Four bosons on a ring with a barrier

Four bosons (ħ = m = 1) move in the continuum on a ring of circumference 16, with −8 ≤ x ≤ 8, in the potential v(x) = 0.5χ[−0.5, 0.5], where χ is 1 on its interval and 0 elsewhere. They have the softened dipolar repulsion w(r) = 1/(r² + 0.5625)^(3/2) along the chord r = (16/π)|sin(πΔx/16)|. E is the lowest level without flux. What does a flux Φ of half a quantum do?

Bounds, including those on w and one-particle levels, are rounded outwards (lower ones down, upper ones up). Gaps come from the printed numbers.

The lowest one-particle levels are:
Φ | orbital | free wavenumber | energy to first order in v | certified at least
0 | 1 | 0 | 0 + 0.031 | 0.013
0 | 2, 3 | ±(1/8)π | 0.077 + 0.031 ± 0.030 | 0.077, 0.125
0 | 4, 5 | ±(1/4)π | 0.308 + 0.031 ± 0.028 | 0.311, 0.367
½ | 1, 2 | ±(1/16)π | 0.019 + 0.031 ± 0.031 | 0.019, 0.054
Dropping w gives E ≥ 4 × 0.013 = 0.052, and w ≥ w(16/π) ≥ 0.007 for each of six pairs raises that to 0.094.

A preliminary trial state gives E ≤ 0.74. Bazley's inequality w ≥ P[P(w + c)⁻¹P]⁻¹P − c holds for any projection P and shift c > 0. If P keeps the orbital products with energy under the cutoff 0.74 + 6c, all others stay at or above 0.74, and a finite matrix gives the bound. Projected singly, the pairs in the orbitals (1,1,1,1), even or odd under exchange, would trade means for harmonic means:
pair | number | ⟨w⟩ | 1/⟨1/(w + 0.1)⟩ − 0.1
(1,1) even | 6 | 0.280 | 0.060
First order is about 0.052 + 6 × 0.280 ≈ 1.732. The cutoff 1.34 keeps 113 states and gives 0.558. The best trial state's main configurations in the first eight orbitals have these uncertified weights.
orbitals | energy | in that matrix's lowest state | in the best trial state
(1,1,1,1) | 4 × 0.013 = 0.052 | 0.4412 | 0.3017
(1,1,1,3) | 3 × 0.013 + 0.125 = 0.164 | 0.2272 | 0.1983
(1,1,2,2) | 2 × 0.013 + 2 × 0.077 = 0.180 | 0.1143 | 0.1129
(1,2,3,4) | 0.013 + 0.077 + 0.125 + 0.311 = 0.526 | 0.0432 | 0.0604
(1,3,3,3) | 0.013 + 3 × 0.125 = 0.388 | 0.0376 | 0.0520
(1,1,4,4) | 2 × 0.013 + 2 × 0.311 = 0.648 | 0.0236 | 0.0360
(1,2,2,5) | 0.013 + 2 × 0.077 + 0.367 = 0.534 | 0.0199 | 0.0258
all others | – | 0.0930 | 0.2129

Rayleigh–Ritz gives upper bounds, and gaps are relative to w's effect, 0.589.
c | cutoff | states | lower | upper | gap | time
0.1 | 1.34 | 113 | 0.55 | 0.71 | 27% | 70 ms
0.3 | 2.54 | 361 | 0.620 | 0.647 | 4.6% | 0.13 s
0.7 | 4.94 | 1225 | 0.6362 | 0.6412 | 0.85% | 1.0 s
At the fixed cutoff 2.54, c = 0.015 gives 0.587, c = 0.15 gives 0.611, c = 0.3 gives 0.620 and c = 0.33 gives only the omitted states' 2.54 − 6 × 0.33 = 0.56. Altogether 0.6362 ≤ E ≤ 0.6412.

The same method encloses the other state.
state | bound without w | main orbitals and weight | lower | upper | minus E
lowest level at Φ = ½ | 0.076 | (1,1,2,2), 24% | 0.6855 | 0.6903 | [0.0443, 0.0541]
The flux raises the ground state by between 0.0443 and 0.0541.

Other repulsions give:
w | ground state at Φ = 0 | at Φ = ½ | shift
0.1/(r² + 0.5625)^(3/2) | [0.1784, 0.1818] | [0.2225, 0.2262] | [0.0407, 0.0478]
0.25/(r² + 0.5625)^(3/2) | [0.3001, 0.3097] | [0.3524, 0.3619] | [0.0427, 0.0618]
0.5/(r² + 0.5625)^(3/2) | [0.442, 0.456] | [0.495, 0.509] | [0.039, 0.067]
1.5/(r² + 0.5625)^(3/2) | [0.761, 0.775] | [0.808, 0.821] | [0.033, 0.060]